The form factor and mean inverse square radius of an electron screened by a frozen 1s cloud, for l = 1

One particle moves in the 3D continuum with H = −½∇² + V, where V = −5/r + (−1/r − 6) exp(−12r). Its lowest state with angular momentum l = 1 is ψ, with energy E₀. Enclose the form factor F = ⟨sin(qr)/(qr)⟩ at q = 3/2 and the mean inverse square radius ⟨1/r²⟩, using trial functions that are r exp(−κr) times a polynomial of n terms. Bounds are rounded outwards. Widths are taken from the printed bounds; other table entries, intermediate steps and diagnostics use unrounded values.

The bound τ is rounded up, except where it multiplies another number. The table's energies E and the margin after “within” are rounded up too.

The cloud's potential is positive, so V ≥ −6/r, and the second l = 1 level is at least that Coulomb problem's, β = −2.

Take the radial trial function φ = (1 + r/10)g, with g = r exp(−8r/3). Averages over the density g²r² are [rᵏ exp(−μr)] = (131072/729)(k + 4)!/(16/3 + μ)^(k + 5). Hφ = hg, with h = 2/(15r) − 293/90 − 16r/45 + (−1/r − 61/10 − 3r/5) exp(−12r). The squared norm is 1 + 3/16 + 27/2560 = 3067/2560, while [(1 + r/10)h] ≈ 8/45 − 1459/450 − 613/960 − 3/80 − 1024/85683 − 0.01709916 − 0.0009626235 − 1.652310×10⁻⁵ ≈ −3.77052 and [h²] ≈ 11.8897. So E ≈ −3.1472, which before rounding leaves the variance σ² ≈ 0.019286. By Temple and Eckart, φ's angle to ψ has tan θ ≤ τ = σ/(β − E) = 0.13887/1.1472 ≈ 0.1211.

Expanding ⟨ψ|A|φ⟩ about either state shows that their means differ by at most τ(Δ + Δ_ψ), where Δ and Δ_ψ are the standard deviations of A in φ and ψ. For A = sin(3r/2)/(3r/2), φ has ⟨A⟩ ≈ 0.6612 and ⟨A²⟩ ≈ 0.49513, so Δ = 0.2408. The gap limits ψ's spread: Aψ's excited part has the energy ½⟨A′²⟩, so Δ_ψ² ≤ ⟨A′²⟩/(2(β − E)) ≤ 0.4952², as |A′| ≤ 3/4. So ⟨A⟩ ≤ 0.6612 + 0.1211×(0.2408 + 0.4952) ≈ 0.751, and likewise ⟨A⟩ ≥ 0.572.

For A = 1/r², Hardy's inequality for l = 1 gives A ≤ 8T/9. For l = 1, the kinetic energy T obeys T/2 − 6/r ≥ −9, so T ≤ 2(H + 9). The error δ = φ − ψ cos θ has ‖δ‖² ≤ τ²/(1 + τ²) = 0.014443 and, by Temple, ⟨δ|H − E₀|δ⟩ = E − E₀ ≤ σ²/(β − E) = 0.01682. So ⟨δ|T|δ⟩ ≤ 2(0.0168 + 0.0144×5.853) ≈ 0.203. In φ, ⟨A⟩ = 914816/414045 ≈ 2.209, and since √⟨A⟩ is a norm, cos θ √⟨A⟩ in ψ is within 0.425 of 1.486. That gives [1.12, 3.71].

Each row takes the round κ with the least τ, in a range set by a numerical estimate of ⟨r⟩, with round coefficients up to n = 2 and Ritz vectors beyond, all evaluated in exact rationals. The times leave out the search:
n | κ | ms | E | σ | τ | F in φ | in ψ | ⟨1/r²⟩ in φ | in ψ
1 | 5/2 | 0.6 | −3.14755 | 0.170 | 0.149 | 0.6447 | [0.534, 0.755] | 2.083 | [0.85, 3.94]
2 | 8/3 | 2 | −3.14721 | 0.139 | 0.122 | 0.6612 | [0.572, 0.751] | 2.209 | [1.12, 3.71]
3 | 3 | 2 | −3.14842 | 0.0760 | 0.0662 | 0.6503 | [0.601, 0.700] | 2.153 | [1.52, 2.91]
4 | no smaller τ found | – | – | – | – | – | – | – | –
6 | 7/2 | 6 | −3.14848 | 0.0230 | 0.0201 | 0.6502 | [0.635, 0.666] | 2.154 | [1.95, 2.37]
8 | 11/3 | 8 | −3.14849 | 0.00357 | 0.00311 | 0.6502 | [0.6479, 0.6526] | 2.155 | [2.122, 2.187]
12 | 9/2 | 21 | −3.14849 | 0.000664 | 0.000578 | 0.65022 | [0.64979, 0.65066] | 2.155 | [2.148, 2.161]

The last intervals are 0.13% and 0.60% of their middles wide. Finite differences (uncertified) give F = 0.6502 and ⟨1/r²⟩ = 2.155, and the rest of the spectrum from −1.4, so β keeps 66% of the gap. The worked φ's true tan θ is 0.023, against 0.13. For F, the true Δ_ψ is 0.248, against the last row's bound of 0.495.